Conditions for an energy difference from 2-RDM bounds: 6 electrons in 6 orbitals of the molecule BC=C=O with its H5–B–C2–C3 dihedral at 120°

The molecule C₂H₃BO (SMILES BC=C=O, with its heavy atoms numbered from the left), turned about its B–C2 bond so that the dihedral H5–B–C2–C3 is 120° (from 0°). Bond lengths in Å: B–C2 1.52; C2–C3 1.30; C3–O 1.16. We keep 6 electrons in 6 atom-centred combinations of RHF/6-31G orbitals, and freeze the other 22. They are 1 = sp(B→C2), 2 = sp(C2→B), 3 = p(O), 4 = p(C2), 5 = p(C3), 6 = p(B).

H = Σ h_pq E_pq + ½ Σ (pq|rs)(E_pq E_rs − δ_qr E_ps), where E_pq = a_p†a_q + b_p†b_q, and a and b annihilate up and down electrons. Our bounds are for this finite model, defined by these rounded integrals, with h_pq = h_qp, (pq|rs) = (qp|rs) = (rs|pq) and all others zero. Repulsion integrals under 2 were replaced by their mean field. All energies are in millihartree.
h11 = −1693, h22 = −2398, h33 = −2149, h44 = −2162, h55 = −2105, h66 = −1491, h12 = −475, h16 = −36, h24 = 1, h25 = −5, h26 = 3, h35 = −171, h36 = −2, h45 = −124, h46 = −54, h56 = 4
(11|11) = 619, (11|22) = 466, (11|33) = 165, (11|44) = 362, (11|55) = 239, (11|66) = 485, (22|22) = 809, (22|33) = 201, (22|44) = 609, (22|55) = 331, (22|66) = 344, (33|33) = 826, (33|44) = 205, (33|55) = 379, (33|66) = 151, (44|44) = 611, (44|55) = 342, (44|66) = 288, (55|55) = 659, (55|66) = 207, (66|66) = 490
(12|12) = 14, (14|14) = 5, (16|16) = 57, (24|24) = 69, (25|25) = 2, (26|26) = 2, (35|35) = 4, (45|45) = 6, (46|46) = 2
(11|12) = 26, (11|34) = 3, (11|35) = −3, (11|45) = −4, (22|12) = 6, (22|26) = 2, (22|34) = 13, (22|35) = −7, (22|45) = −16, (22|46) = −3, (33|12) = 3, (33|16) = 9, (33|34) = 14, (33|35) = −8, (33|45) = −11, (44|12) = −4, (44|26) = 2, (44|34) = 10, (44|35) = −7, (44|45) = −10, (44|46) = −6, (55|12) = 5, (55|15) = −2, (55|16) = 13, (55|24) = 3, (55|45) = −12, (55|56) = −3, (66|12) = 6, (66|34) = 2, (66|35) = −2, (66|45) = −2, (66|46) = −3
(12|46) = 3, (14|16) = 5, (14|24) = 5, (15|24) = 2, (16|24) = 11, (23|24) = 3, (24|25) = −6, (24|26) = 2

Let Δ be the energy of the lowest doublet with 5 electrons less that of the lowest singlet with 6, which is an ionization energy within these orbitals. The difference of two lower bounds only estimates Δ. A rigorous window takes each lower bound against the other state's upper bound, so its width is the sum of the two gaps. Which conditions narrow it? The variational 2-RDM (two-electron reduced density matrix) lower bound, or bootstrap, is a semidefinite program. Its unknowns are the one- and two-body moments (expectation values), and it minimizes ⟨H⟩ under conditions that the true state meets. The moments that it finds, the minimizer, need not be those of any state. They can be taken real, and averaged over spin rotations. For an open shell, averaging over rotations makes the program smaller but the bound weaker. We start with the sum rules ⟨N⟩ = 6, ⟨E_pq N⟩ = 6⟨E_pq⟩ and ⟨S²⟩ = 0 for the singlet, or ⟨N⟩ = 5, ⟨E_pq N⟩ = 5⟨E_pq⟩ and ⟨S²⟩ = ¾ for the doublet, and with ⟨O†O⟩ ≥ 0 for every O that removes two electrons (the P condition), adds two (Q) or moves one (G). At each step we try further conditions, going on to larger ones, up to a limit, if none gains much. We shortlist them by their results, and from that list keep for both states the cheapest that narrows the window at least two thirds as much as the best. Where a cost differs between the states we give the larger.

For orbital 1, say, α1 = a1†a1, β1 = b1†b1, α1′ = 1 − α1, n1 = E11, m1 = 2 − n1, q1 = n1 − 1, S1 is its spin, and z1, s1 and d1 project on zero, single and double occupation. Numbers are computed in floating point unless they are called proved. Proved bounds are rounded outwards. Unproved energies and gains can be off by 1 in their last digit, as we round them so that they add up. Working uses the printed numbers, an expectation value given without working uses the unrounded moments, and a 0 may be a small number rounded.

The upper bounds come from trial states. Their main configurations are given as the number of electrons in each orbital, with their weights rounded down.
With 6 electrons, the lowest singlet eigenvector is at −8821.982, with 112110 22.8%, 022110 14.5%, 112200 10.8%, 111210 6.8%, 111120 6.2%, 022200 5.8%.
With 5 electrons, the lowest doublet eigenvector is at −8467.926, with 111110 23.3%, 021110 16.3%, 112100 14.1%, 022100 10.6%, 112010 5.4%, 111020 5.0%.
They put Δ at 354.056.

Step 1. P, Q and G leave gaps of 2.459 and 5.642. So the difference of the two lower bounds has an error of −3.183, and the window on Δ has width 8.101.

We look at the singlet. We show a few of the moments, rounded, in units of 10⁻⁴. We mostly pick ones that differ a lot from the trial state's, or that a test below depends on.
moment | meaning | trial state | minimizer
q1m3 | excess electrons in sp(B→C2) times holes in p(O) | −503 | −526
S1·S2 | spin correlation of sp(B→C2) and sp(C2→B) | −4020 | −4042
S1·S4 | spin correlation of sp(B→C2) and p(C2) | −126 | −186
S1·S5 | spin correlation of sp(B→C2) and p(C3) | 79 | 124
S2·S4 | spin correlation of sp(C2→B) and p(C2) | 119 | 185
E53 | an electron from p(O) to p(C3) | 5310 | 5325
E61² | a pair from sp(B→C2) to p(B) | −109 | −230
Against the trial state, the minimizer changes the terms of H that move no electrons by −2.37. Among the others, it saves most on moving a pair from sp(B→C2) to p(B) (−0.69), then an electron from p(O) to p(C3) (−0.63), then a pair from sp(C2→B) to p(C2) (−0.51).

To find the numbered tests, we scan thousands of simple inequalities at the minimizer, and pick a few that it breaks, favouring short ones with a large estimated gain.

(1) An odd number of electrons in sp(B→C2), sp(C2→B) and p(O) leaves a net spin. With Y = q1 + q2 + m3 − 1 and T = S1 + S2 + S3, Y + 2Tz is odd, so its square is at least 1, and averaging over rotations gives 3Y² + 4T² ≥ 3.
⟨Y²⟩ = ⟨3 − 2 q1 − 2 q2 − m3 − s1 − s2 + 2 z3 + 2 q1q2 + 2 q1m3 + 2 q2m3⟩ = 30000 − 2(−2057) − 2(2051) − 2884 − 5391 − 5391 + 2(59) + 2(−4594) + 2(−526) + 2(480) = 7184
⟨T²⟩ = ⟨¾ s1 + ¾ s2 + ¾ s3 + 2 S1·S2 + 2 S1·S3 + 2 S2·S3⟩ = ¾(5391) + ¾(5391) + ¾(2766) + 2(−4042) + 2(39) + 2(−38) = 2079
⟨3Y² + 4T² − 3⟩ = 3(7184) + 4(2079) − 30000 = −132, which is impossible. The trial state gives 129. Mixing in 132/261 ≈ 51% of the trial state would repair it, so alone it can close at most that much of the gap.

We look at the doublet.
moment | meaning | trial state | minimizer
q2q4 | excess electrons in sp(C2→B) times excess electrons in p(C2) | −831 | −931
S1·S4 | spin correlation of sp(B→C2) and p(C2) | −161 | −356
S2·S4 | spin correlation of sp(C2→B) and p(C2) | 152 | 336
E54 | an electron from p(C2) to p(C3) | 4894 | 4938
E42² | a pair from sp(C2→B) to p(C2) | −129 | −315
Against the trial state, the minimizer changes the terms of H that move no electrons by −8.40. Among the others, it saves most on moving an electron from p(C2) to p(C3) (−1.50), then a pair from sp(C2→B) to p(C2) (−1.29).

Erdahl's T1 condition is ⟨O†O + OO†⟩ ≥ 0 for any sum O of products of three annihilators. The three-body terms cancel.
(2) This tests the spins and occupations of sp(B→C2), sp(C2→B) and p(C2) with the T1 operators u = a1a2b4 and v = b1a2a4, writing (u,v) for ⟨u†v + vu†⟩.
(u,u) = ⟨α1α2β4 + α1′α2′β4′⟩ = ⟨¼ + ¼ q1q2 + ¼ q1q4 + ¼ q2q4 + ⅓ S1·S2 − ⅓ S1·S4 − ⅓ S2·S4⟩ = 2500 + ¼(−4797) + ¼(895) + ¼(−931) + ⅓(−3873) − ⅓(−356) − ⅓(336) ≈ 7.4
(v,v) = ⟨β1α2α4 + β1′α2′α4′⟩ = ⟨¼ + ¼ q1q2 + ¼ q1q4 + ¼ q2q4 − ⅓ S1·S2 − ⅓ S1·S4 + ⅓ S2·S4⟩ = 2500 + ¼(−4797) + ¼(895) + ¼(−931) − ⅓(−3873) − ⅓(−356) + ⅓(336) ≈ 2813
(u,v) = ⟨−a1†b4†b1a4⟩ = ⟨⅔ S1·S4⟩ = ⅔(−356) ≈ −237
For O = 11u + v, (O,O) = 121(7.4) + 2813 + 22(−237) ≈ −1506, which is impossible. The trial state gives 1180.

(3) An odd number of electrons in sp(B→C2), sp(C2→B), p(C2) and p(B) leaves a net spin. With Y = q1 + q2 + q4 + n6 and T = S1 + S2 + S4 + S6, Y + 2Tz is odd, so 3Y² + 4T² ≥ 3.
⟨Y²⟩ = ⟨3 + n6 − s1 − s2 − s4 + 2 d6 + 2 q1q2 + 2 q1q4 + 2 q1n6 + 2 q2q4 + 2 q2n6 + 2 q4n6⟩ = 30000 + 207 − 5184 − 5175 − 7461 + 2(4) + 2(−4797) + 2(895) + 2(−108) + 2(−931) + 2(88) + 2(−188) = 2313
⟨T²⟩ = ⟨¾ s1 + ¾ s2 + ¾ s4 + ¾ s6 + 2 S1·S2 + 2 S1·S4 + 2 S1·S6 + 2 S2·S4 + 2 S2·S6 + 2 S4·S6⟩ = ¾(5184) + ¾(5175) + ¾(7461) + ¾(199) + 2(−3873) + 2(−356) + 2(1) + 2(336) + 2(−1) + 2(−5) ≈ 5718
⟨3Y² + 4T² − 3⟩ = 3(2313) + 4(5718) − 30000 = −189, which is impossible. The trial state gives 16.3.

T2 is like T1, but for products of a creator followed by two annihilators. Braces limit O to some orbitals. Three sets in braces give the orbitals for each of O's three factors. We can ask that a few orbitals have a positive reduced density matrix, with only the electron numbers and spins that the other orbitals can complete. Its higher moments are new unknowns, shared with any other condition on those orbitals.
A condition's cost is its number of Lagrange multipliers: one for an equation or inequality, and r(r + 1)/2 for each spin block with r rows, which makes 2034 for P, Q and G. Its gain is the rise in the bound when we add it and solve again.
To search for good orbitals for a type of condition, we estimate the gains of many choices for one state, solve with up to three of the most promising, and list the best for that state. Other candidates may just take the orbitals of a numbered test. In all we solve with 16 conditions, and list 10.
condition | cost | singlet's gain | doublet's gain | error | width
(1) alone | 1 | 0.072 | 0.000 | −3.255 | 8.029
(3) alone | 1 | 0.000 | 0.095 | −3.088 | 8.006
(2) with any coefficients | 3 | 0.082 | 0.429 | −2.836 | 7.590
T2 on {1,2} | 39 | 0.001 | 0.000 | −3.184 | 8.100
T1 on {3}{4,5}{3,5,6} | 51 | 0.376 | 1.578 | −1.981 | 6.147
density matrix of {1,2,4} | 105 | 0.829 | 1.800 | −2.212 | 5.472
density matrix of {1,2,3} | 105 | 0.215 | 0.157 | −3.241 | 7.729
density matrix of {3,4,5} | 105 | 0.322 | 1.817 | −1.688 | 5.962
(2) for every choice of orbitals | 120 | 0.000 | 0.428 | −2.755 | 7.673
T2 on {3,4,5}†{3,5}{3,4,5} | 345 | 0.000 | 1.359 | −1.824 | 6.742
We keep T1 on {3}{4,5}{3,5,6}, and the gaps become 2.083 and 4.064.

Step 2. The doublet has the larger gap.
moment | meaning | trial state | minimizer
s2 | sp(C2→B) singly occupied | 5118 | 5162
q2q4 | excess electrons in sp(C2→B) times excess electrons in p(C2) | −831 | −933
S1·S4 | spin correlation of sp(B→C2) and p(C2) | −161 | −378
S2·S4 | spin correlation of sp(C2→B) and p(C2) | 152 | 350
E42² | a pair from sp(C2→B) to p(C2) | −129 | −291

The negative eigenvalues of the whole T1 matrix, over spin orbitals, add up to −683 in those units, with most weight on products of the orbitals 124 (9%), 235 (7%), 345 (6%) and 133 (5%). Those of T2 add up to −3407, led by 4†12 (4%), 5†13 (3%), 2†12 (3%) and 1†12 (3%).

(4) An odd number of electrons in sp(B→C2), sp(C2→B) and p(C2) leaves a net spin. With Y = q1 + q2 + q4 and T = S1 + S2 + S4, Y + 2Tz is odd, so 3Y² + 4T² ≥ 3.
⟨Y²⟩ = ⟨3 − s1 − s2 − s4 + 2 q1q2 + 2 q1q4 + 2 q2q4⟩ = 30000 − 5170 − 5162 − 7474 + 2(−4823) + 2(923) + 2(−933) = 2528
⟨T²⟩ = ⟨¾ s1 + ¾ s2 + ¾ s4 + 2 S1·S2 + 2 S1·S4 + 2 S2·S4⟩ = ¾(5170) + ¾(5162) + ¾(7474) + 2(−3864) + 2(−378) + 2(350) = 5570.5
⟨3Y² + 4T² − 3⟩ = 3(2528) + 4(5570.5) − 30000 = −134, which is impossible. The trial state gives 33.

(5) This tests the amplitude for moving two electrons from sp(B→C2) and sp(C2→B) to p(C2) with the T1 operators u = a1a2b2 and v = a2a4b4.
(u,u) = ⟨α1α2β2 + α1′α2′β2′⟩ = ⟨½ − ½ s2 + ½ q1q2⟩ = 5000 − ½(5162) + ½(−4823) = 7.5
(v,v) = ⟨α2α4β4 + α2′α4′β4′⟩ = ⟨½ − ½ s4 + ½ q2q4⟩ = 5000 − ½(7474) + ½(−933) = 796.5
(u,v) = ⟨−a4†b4†b2a1⟩ = ⟨−½ E41E42⟩ = −½(−238) = 119
For O = 7u − v, (O,O) = 49(7.5) + 796.5 − 14(119) = −502, which is impossible. The trial state gives 508.

Doublet or quartet limits O to that spin.
We solve with 12 conditions, and list 6.
condition | cost | singlet's gain | doublet's gain | error | width
(4) for every choice of orbitals | 20 | 0.000 | 0.049 | −1.932 | 6.098
T1 on {1,2,4} | 37 | 0.035 | 0.503 | −1.513 | 5.609
T2 on {1,2} | 39 | 0.000 | 0.005 | −1.976 | 6.142
T2 on {1,2}†{4}{1,2,4} | 65 | 0.084 | 0.906 | −1.159 | 5.157
quartet T2 on {1,2,4,5}†{1,4}{2,4} | 78 | 0.161 | 0.644 | −1.498 | 5.342
quartet T2 on {3,4,5,6} | 300 | 0.256 | 0.282 | −1.955 | 5.609
We keep T2 on {1,2}†{4}{1,2,4}, and the gaps become 1.999 and 3.158.

Step 3. The doublet has the larger gap.
moment | meaning | trial state | minimizer
s2 | sp(C2→B) singly occupied | 5118 | 5150
S1·S4 | spin correlation of sp(B→C2) and p(C2) | −161 | −295
S2·S4 | spin correlation of sp(C2→B) and p(C2) | 152 | 272
E54 | an electron from p(C2) to p(C3) | 4894 | 4933
E41E42 | electrons from sp(B→C2) to p(C2) and from sp(C2→B) to p(C2) | −95 | −205

(6) This tests the amplitude for moving two electrons from sp(B→C2) and sp(C2→B) to p(C2) with the T1 operators u = a1a2b2, v = a1b1a2 and w = a2a4b4.
(u,u) = ⟨α1α2β2 + α1′α2′β2′⟩ = ⟨½ − ½ s2 + ½ q1q2⟩ = 5000 − ½(5150) + ½(−4837) = 6.5
(v,v) = ⟨α1β1α2 + α1′β1′α2′⟩ = ⟨½ − ½ s1 + ½ q1q2⟩ = 5000 − ½(5146) + ½(−4837) = 8.5
(w,w) = ⟨α2α4β4 + α2′α4′β4′⟩ = ⟨½ − ½ s4 + ½ q2q4⟩ = 5000 − ½(7470) + ½(−919) = 805.5
(u,v) = ⟨b2†b1 − b2†b1α1 − b2†b1α2⟩ = ⟨−½ E21n2 + ½ E21m1⟩ = −½(6283) + ½(6281) = −1
(u,w) = ⟨−a4†b4†b2a1⟩ = ⟨−½ E41E42⟩ = −½(−205) = 102.5
(v,w) = ⟨a4†b4†b1a1⟩ = ⟨½ E41²⟩ = ½(−125) = −62.5
For O = 6u − 3v − w, (O,O) = 36(6.5) + 9(8.5) + 805.5 − 36(−1) − 12(102.5) + 6(−62.5) = −453, which is impossible. The trial state gives 397.

(7) X = −q1 − q2, or 2 less the electrons in sp(B→C2) and sp(C2→B), takes integer values, so X² ≥ X.
⟨X⟩ = ⟨−q1 − q2⟩ = −(−2922) − 2878 = 44
⟨X²⟩ = ⟨2 − s1 − s2 + 2 q1q2⟩ = 20000 − 5146 − 5150 + 2(−4837) = 30
⟨½X(X − 1)⟩ = ½(30) − ½(44) = −7, which is impossible. The trial state gives 6.5.

We solve with 24 conditions, and list 11. From a long list like this one we also drop some at random, but never the best of all for that state.
condition | cost | singlet's gain | doublet's gain | error | width
density matrix of {1,2} | 15 | 0.000 | 0.037 | −1.122 | 5.120
(7) for every choice of orbitals | 15 | 0.000 | 0.037 | −1.122 | 5.120
T2 on {1,2}†{4}{4,5} | 24 | 0.000 | 0.132 | −1.027 | 5.025
T2 on {1,2} | 39 | 0.000 | 0.000 | −1.159 | 5.157
(6) for every choice of orbitals | 120 | 0.000 | 0.167 | −0.992 | 4.990
T1 on {1,2,4,6} | 220 | 0.401 | 0.697 | −0.863 | 4.059
T2 on {1,2,4}†{2,4}{1,2,4} | 345 | 0.119 | 0.372 | −0.906 | 4.666
T2 on {1,2,4} | 423 | 0.119 | 0.376 | −0.902 | 4.662
density matrix of {1,2,4,5} | 860 | 0.945 | 1.517 | −0.587 | 2.695
T1 on {1,2,3,4,5} | 875 | 0.576 | 1.178 | −0.557 | 3.403
T2 on {1,2,3,4,5}†{4,5}{3,4,5} | 940 | 0.008 | 0.509 | −0.658 | 4.640
We keep the density matrix of {1,2,4,5}, and the gaps become 1.054 and 1.641.

Step 4. The doublet has the larger gap. The unit is now 10⁻⁵.
moment | meaning | trial state | minimizer
q4q5 | excess electrons in p(C2) times excess electrons in p(C3) | −11330 | −11589
S1·S3 | spin correlation of sp(B→C2) and p(O) | −240 | −82
S4·S5 | spin correlation of p(C2) and p(C3) | −12504 | −12837
E54 | an electron from p(C2) to p(C3) | 48942 | 49367
E42² | a pair from sp(C2→B) to p(C2) | −1287 | −2244

(8) This tests the amplitude for moving an electron from p(C2) to p(B) with the T1 operators u = a3a4a5, v = a1a2a3 and w = a3a5a6.
(u,u) = ⟨α3α4α5 + α3′α4′α5′⟩ = ⟨¼ + ¼ q3q4 + ¼ q3q5 + ¼ q4q5 + ⅓ S3·S4 + ⅓ S3·S5 + ⅓ S4·S5⟩ = 26
(v,v) = ⟨α1α2α3 + α1′α2′α3′⟩ = ⟨¼ + ¼ q1q2 + ¼ q1q3 + ¼ q2q3 + ⅓ S1·S2 + ⅓ S1·S3 + ⅓ S2·S3⟩ = 169
(w,w) = ⟨α3α5α6 + α3′α5′α6′⟩ = ⟨¼ − ¼ q3 − ¼ q5 + ¼ q3q5 + ¼ q3n6 + ¼ q5n6 + ⅓ S3·S5 + ⅓ S3·S6 + ⅓ S5·S6⟩ = 2088
(u,v) = ⟨a4†a5†a2a1⟩ = ⟨⅙ E41E52 − ⅙ E51E42⟩ = 45
(u,w) = ⟨a6†a4 − a6†a4α3 − a6†a4α5⟩ = ⟨⅙ E64 − ⅙ E64q3 − ⅙ E64q5 + ⅙ E34E63 + ⅙ E54E65⟩ = 229
(v,w) = ⟨a5†a6†a2a1⟩ = ⟨⅙ E51E62 − ⅙ E61E52⟩ = −18
For O = 9u − 2v − w, (O,O) = 81(26) + 4(169) + 2088 − 36(45) − 18(229) + 4(−18) = −944, which is impossible. The trial state gives 1671.

We solve with 15 conditions, and list 6.
condition | cost | singlet's gain | doublet's gain | error | width
T2 on {1,2} | 39 | 0.000 | 0.000 | −0.587 | 2.695
T1 on {3}{2,5}{1,4,6} | 99 | 0.057 | 0.109 | −0.535 | 2.529
T1 on {3,4,5,6} | 220 | 0.277 | 0.264 | −0.600 | 2.154
T1 on {3,4}{3,5}{1,4,5,6} | 281 | 0.288 | 0.212 | −0.663 | 2.195
T2 on {4,5,6}†{5,6}{3,4,5} | 681 | 0.167 | 0.003 | −0.751 | 2.525
density matrix of {2,3,4,5} | 860 | 0.776 | 1.228 | −0.135 | 0.691
We keep the density matrix of {2,3,4,5}, and the gaps become 0.278 and 0.413.

T2′ extends T2 by letting each of its two squares add its own single annihilators, on any of the same orbitals, to O.
For comparison, P, Q and G would leave 0.486 and 1.328 with all of T1 at a cost of 2695, or 0.034 and 0.070 with all of T2′ at a cost of 30201.

For the member of the multiplet with Sz = S, which S₊ annihilates, instead of the average over rotations, P, Q and G alone would cost 5772 and leave an energy gap of 1.473 for the doublet.

For the conditions that we kept, the Lagrange multipliers write H as a constant plus terms with nonnegative expectation values (a sum-of-squares certificate, too long to print). Rounding them and the trial states, checking in exact arithmetic and rounding the result outwards proves −8822.261 ≤ E(singlet) ≤ −8821.982 and −8468.340 ≤ E(doublet) ≤ −8467.926.
So 353.642 ≤ Δ ≤ 354.335.